Order of two Bloch levels at K in a hexagonal lattice with space group P6₃mc

A particle in the infinite continuum has H = −∇² + V, with

V = −0.1 C₁ − 0.2 C₂ + 0.1 C₃
C₁ = cos x + cos y + cos(x − y)
C₂ = sin 2z
C₃ = [sin x − sin y − sin(x − y)] cos z

The coordinates are the phases bᵢ·r of the cell's reciprocal basis, so ∇² = ∂x² + ∂x∂y + ∂y² + 0.25∂z², with energies in units of ħ²b₁²/2m. Reciprocal vectors G = (h, j, l) have integer entries, and |G|² = h² + hj + j² + 0.25l².

At Bloch vectors ±k, with k = (1/3, 1/3, 0), sector A is even under (x, y, z) → (−x, −x + y, z + π) and (−y, −x, z). Sector B is odd under (−x, −x + y, z + π) and (x, x − y, z). Bound their lowest levels, E_A and E_B, and Δ = E_B − E_A.

Bounds are rounded outwards (lower ones down, upper ones up), and each term in a sum's upper bound is rounded up. Percentages, and bounds on Δ for this V, come from the printed numbers.

Term by term V ≥ −(0.1×3 + 0.2×1 + 0.1×3) = −0.8, and subdividing the cell proves V ≥ v = −0.501.

Sector A has symmetrized waves of kinetic energy 1/3, 4/3, 4/3, …, of which five are needed.

function | kinetic energy t | mean square
f₁ = cos(2x/3 − y/3) + cos(x/3 − 2y/3) + cos(x/3 + y/3) | 1/3 | 3/2
f₂ = cos(4x/3 − 2y/3) + cos(2x/3 − 4y/3) + cos(2x/3 + 2y/3) | 4/3 | 3/2
f₃ = [cos(2x/3 − y/3) + cos(x/3 − 2y/3) + cos(x/3 + y/3)] sin 2z | 4/3 | 3/4
f₄ = cos(5x/3 − 4y/3) + cos(5x/3 − y/3) + cos(4x/3 − 5y/3) + cos(4x/3 + y/3) + cos(x/3 − 5y/3) + cos(x/3 + 4y/3) | 7/3 | 3
f₅ = [sin(5x/3 − 4y/3) − sin(5x/3 − y/3) + sin(4x/3 − 5y/3) − sin(4x/3 + y/3) − sin(x/3 − 5y/3) + sin(x/3 + 4y/3)] cos z | 31/12 | 3/2

C₁f₁ = f₁ + f₂ + (1/2) f₄
C₂f₁ = f₃
C₃f₁ = −(1/2) f₅
Vf₁ = −0.1 f₁ − 0.1 f₂ − 0.2 f₃ − 0.05 f₄ − 0.05 f₅

So f₁ has energy θ = 1/3 − 0.1 = 7/30, and squared couplings (after normalization) w₂ = 0.1² = 0.01, w₃ = 0.2²/2 = 0.02, w₄ = 0.05²×2 = 0.005 and w₅ = 0.05² = 0.0025. W = V − v is nonnegative with mean 0.401 in f₁, so Cauchy–Schwarz gives W ≥ |Wf₁⟩⟨Wf₁|/⟨f₁, Wf₁⟩ (Aronszajn). This rank-one term lifts the lowest level of −∇² + v from −503/3000 to at least E, for any E between that and the next level, 2497/3000, at which Σ w/(t + v − E) ≤ 0.401²/(E + 503/3000) − 0.401. At E = 0.188 the left side is 0.03/(1933/3000) + 0.005/(4933/3000) + 0.0025/(5683/3000) ≤ 0.0466 + 0.0031 + 0.0014 = 0.0511 and the right is at least 0.0511, so E_A ≥ 0.188. V averages −0.1 in f₃, so f₁ + u f₃ has energy (7/30 − 0.2 u + (37/60) u²)/(1 + 0.5 u²), and u = 0.2 gives E_A ≤ 0.214.

Sector B starts at t = 1/3, 7/12, 7/12, …, of which eleven are needed.

function | t | mean square
g₁ = cos(2x/3 − y/3) − cos(x/3 + y/3) | 1/3 | 1
g₂ = sin(2x/3 − y/3) cos z − sin(x/3 + y/3) cos z | 7/12 | 1/2
g₃ = sin(x/3 − 2y/3) cos z | 7/12 | 1/4
g₄ = cos(4x/3 − 2y/3) − cos(2x/3 + 2y/3) | 4/3 | 1
g₅ = cos(2x/3 − y/3) sin 2z − cos(x/3 + y/3) sin 2z | 4/3 | 1/2
g₆ = sin(4x/3 − 2y/3) cos z − sin(2x/3 + 2y/3) cos z | 19/12 | 1/2
g₇ = sin(2x/3 − 4y/3) cos z | 19/12 | 1/4
g₈ = cos(5x/3 − y/3) − cos(4x/3 + y/3) | 7/3 | 1
g₉ = cos(5x/3 − 4y/3) − cos(x/3 + 4y/3) | 7/3 | 1
g₁₀ = sin(5x/3 − y/3) cos z − sin(4x/3 + y/3) cos z | 31/12 | 1/2
g₁₁ = sin(5x/3 − 4y/3) cos z − sin(x/3 + 4y/3) cos z | 31/12 | 1/2

C₁g₁ = −(1/2) g₁ − (1/2) g₄ + (1/2) g₈ + (1/2) g₉
C₂g₁ = g₅
C₃g₁ = −(1/2) g₂ − g₃ + (1/2) g₆ + g₇ + (1/2) g₁₀ − (1/2) g₁₁
Vg₁ = 0.05 g₁ − 0.05 g₂ − 0.1 g₃ + 0.05 g₄ − 0.2 g₅ + 0.05 g₆ + 0.1 g₇ − 0.05 g₈ − 0.05 g₉ + 0.05 g₁₀ − 0.05 g₁₁

Here θ = 1/3 + 0.05 = 23/60, and w₂ = 0.05²/2 = 0.00125, w₃ = 0.1²/4 = 0.0025, w₄ = 0.05² = 0.0025, w₅ = 0.2²/2 = 0.02, w₆ = 0.05²/2 = 0.00125, w₇ = 0.1²/4 = 0.0025, w₈ = 0.05² = 0.0025, w₉ = 0.05² = 0.0025, w₁₀ = 0.05²/2 = 0.00125 and w₁₁ = 0.05²/2 = 0.00125. Now W has mean 0.551, and E = 0.07 lies between −503/3000 and 247/3000. The sum is 0.00375/(37/3000) + 0.0225/(2287/3000) + 0.00375/(3037/3000) + 0.005/(5287/3000) + 0.0025/(6037/3000) ≤ 0.305 + 0.030 + 0.004 + 0.003 + 0.002 = 0.344, against 0.551²/(713/3000) − 0.551 ≥ 0.726, so E_B ≥ 0.07. V averages 0.05 in g₅, so g₁ + u g₅ has energy (23/60 − 0.2 u + (83/120) u²)/(1 + 0.5 u²), and u = 0.2 gives E_B ≤ 0.37.

So far −0.144 ≤ Δ ≤ 0.182, which leaves the order open. Now let P project on a sector's n functions of least kinetic energy, listed above or not. Ritz's upper bound ignores the rest. Schur's lower bound keeps the couplings to them, but lowers V to −0.501 among them. Aronszajn's lowers W = V + 0.501 ≥ 0 to WP(PWP)⁻¹PW, and also bounds the second level, which Temple's inequality needs.

sector | n | Ritz (upper) | Schur | Aronszajn | Temple | (upper − best lower)/splitting | time
A | 1 | 0.234 | 0.182 | 0.188 | 0.170 | 33% | 4 ms
A | 4 | 0.2051 | 0.1998 | 0.2000 | 0.1962 | 3.6% | 4 ms
A | 9 | 0.20113 | 0.20093 | 0.20094 | 0.20054 | 0.14% | 4 ms
A | 23 | 0.2009641 | 0.2009626 | 0.2009626 | 0.2009556 | 0.0011% | 6 ms
B | 1 | 0.39 | 0.06 | 0.07 | no bound | 229% | 4 ms
B | 5 | 0.367 | 0.317 | 0.321 | no bound | 33% | 4 ms
B | 12 | 0.3448 | 0.3394 | 0.3395 | −0.0955 | 3.8% | 3 ms
B | 27 | 0.34090 | 0.34066 | 0.34066 | 0.31366 | 0.17% | 6 ms
B | 63 | 0.3407007 | 0.3406984 | 0.3406984 | 0.3402103 | 0.0016% | 13 ms

Hence 0.1397343 ≤ Δ ≤ 0.1397381, and A is lower. Among all the levels at this k (uncertified), E_A is band 1 and E_B is shared by bands 2 and 3.

First-order perturbation theory gives Δ = 0.15. Second order gives 7/30 − 0.03/1 − 0.005/2 − 0.0025/2.25 ≈ 0.19972 for A, which is provably too low, by about 0.89% of |Δ|. For B it gives 23/60 − 0.00375/0.25 − 0.0225/1 − 0.00375/1.25 − 0.005/2 − 0.0025/2.25 ≈ 0.33922, which is provably too low, by about 1.1% of |Δ|.

With λV in place of V, the two unrounded second-order sums predict Δ ≈ 0.15 λ − 0.0105 λ².

λ | predicted | certified Δ
−1 | −0.161 | [−0.164, −0.163]
0.25 | 0.0368 | [0.0368, 0.0369]
0.5 | 0.0724 | [0.0724, 0.0725]
1 | 0.140 | [0.139, 0.140]
2 | 0.258 | [0.106, 0.107]
4 | 0.432 | [0.0458, 0.0459]